Proving the ground-state spin of a seven-site cluster with 11 bonds as a hopping varies

The seven sites have one orbital each, and the 11 bonds are 1–2–…–7, 1–5, 2–4, 2–5, 2–7 and 4–6. The Hamiltonian is H = −t Σ hᵢⱼ + U Σ nᵢ↑nᵢ↓ + V Σ (nᵢ − 1)(nⱼ − 1), where hᵢⱼ = Σσ (c†ᵢσ cⱼσ + h.c.) hops along a bond. Here t = 1, U = 4 and V = 2 on the bonds, so energies are in units of t.

Let H(λ) be this Hamiltonian with the hopping on 6–7 multiplied by λ. E(S) is the finite model's lowest energy with six electrons and total spin S. Which spin is lowest at each point of 0.2 ≤ λ ≤ 1.6?

Lower bounds are rounded down, intervals where the spin is proved are rounded inwards, and those that contain a crossing outwards. Percentages come from the printed intervals.

Values on a grid prove nothing in between, but each E is a minimum of functions linear in λ, and so is concave. It therefore lies above the chord through any two lower bounds, between their points, and below the straight line ⟨H(λ)⟩ of any one trial state, whose slope is that state's hopping energy on the scaled bonds per unit λ. The lower bounds below come from verified Cholesky factorizations (the numbers of multiplets are 490 for S = 0 and 588 for S = 1; 1.9 s in all), and the lines from the lowest state at each point, rounded upwards.

λ | E(0) ≥ | line above E(0) | E(1) ≥ | line above E(1) | other spins ≥
0.2 | −7.7125 | −7.8732 + 0.8043λ | −7.4970 | −7.4986 + 0.0084λ | −5.7286
0.45 | −7.5390 | −7.7917 + 0.5619λ | −7.5237 | −7.4236 − 0.2221λ | −5.8015
0.47 | −7.5280 | −7.7793 + 0.535λ | −7.5283 | −7.415 − 0.2409λ | −5.8084
0.6 | −7.4728 | −7.6462 + 0.2894λ | −7.5677 | −7.3477 − 0.3665λ | −5.8572
1 | −7.7415 | −6.3071 − 1.4343λ | −7.8002 | −6.9893 − 0.8108λ | −6.0522
1.09 | −7.8755 | −6.2025 − 1.5347λ | −7.8781 | −6.8757 − 0.9194λ | −6.1058
1.15 | −7.9690 | −6.1495 − 1.5821λ | −7.9354 | −6.7956 − 0.991λ | −6.1435
1.6 | −8.7279 | −5.9164 − 1.7571λ | −8.4870 | −6.2111 − 1.4223λ | −6.4798

The lines above E(0) from λ = 1.15 and 1.6 meet at λ ≈ 1.332, at a height of −8.2569. The nearest rival chord, under E(1), is at −8.1585 there and clears both ends too, so S = 0 on that whole interval. Between λ = 0.2 and 0.45, the chord under E(1) minus the line −7.8732 + 0.8043λ above E(0) goes from 0.21534 to −0.012435, which gives S = 0 from 0.2 up to 0.436. Between λ = 1.09 and 1.15, the chord under E(0) minus the line −6.8757 − 0.9194λ above E(1) goes from 0.002346 to −0.03599, which gives S = 1 from 1.09 up to 1.0936. The points were chosen one at a time, each near the middle of a long stretch that was still open. Using every interval's chords and the lines from its two ends, they decide this much:

point added | proved | share of the range left open
0.2 and 1.6 | S = 0 on (0.2, 0.34) and (1.38, 1.6) | 74%
1 | S = 0 on (0.2, 0.38) and (1.21, 1.6); S = 1 on (0.93, 1.07) | 49%
0.6 | S = 0 on (0.2, 0.41) and (1.21, 1.6); S = 1 on (0.51, 1.07) | 17%
1.15 | S = 0 on (0.2, 0.419) and (1.101, 1.6); S = 1 on (0.502, 1.085) | 7.1%
0.45 | S = 0 on (0.2, 0.467) and (1.101, 1.6); S = 1 on (0.474, 1.085) | 1.6%
1.09 | S = 0 on (0.2, 0.4677) and (1.0948, 1.6); S = 1 on (0.4733, 1.0936) | 0.49%
0.47 | S = 0 on (0.2, 0.4694) and (1.0948, 1.6); S = 1 on (0.4698, 1.0936) | 0.11%

The singlet and the triplet cross somewhere in 0.4694 ≤ λ ≤ 0.4698. At λ = 0.47 their lines' slopes are 0.535 and −0.2409, so raising λ favours the triplet. The triplet and the singlet cross somewhere in 1.0936 ≤ λ ≤ 1.0948. At λ = 1.09 their lines' slopes are −0.9194 and −1.5347, so raising λ favours the singlet.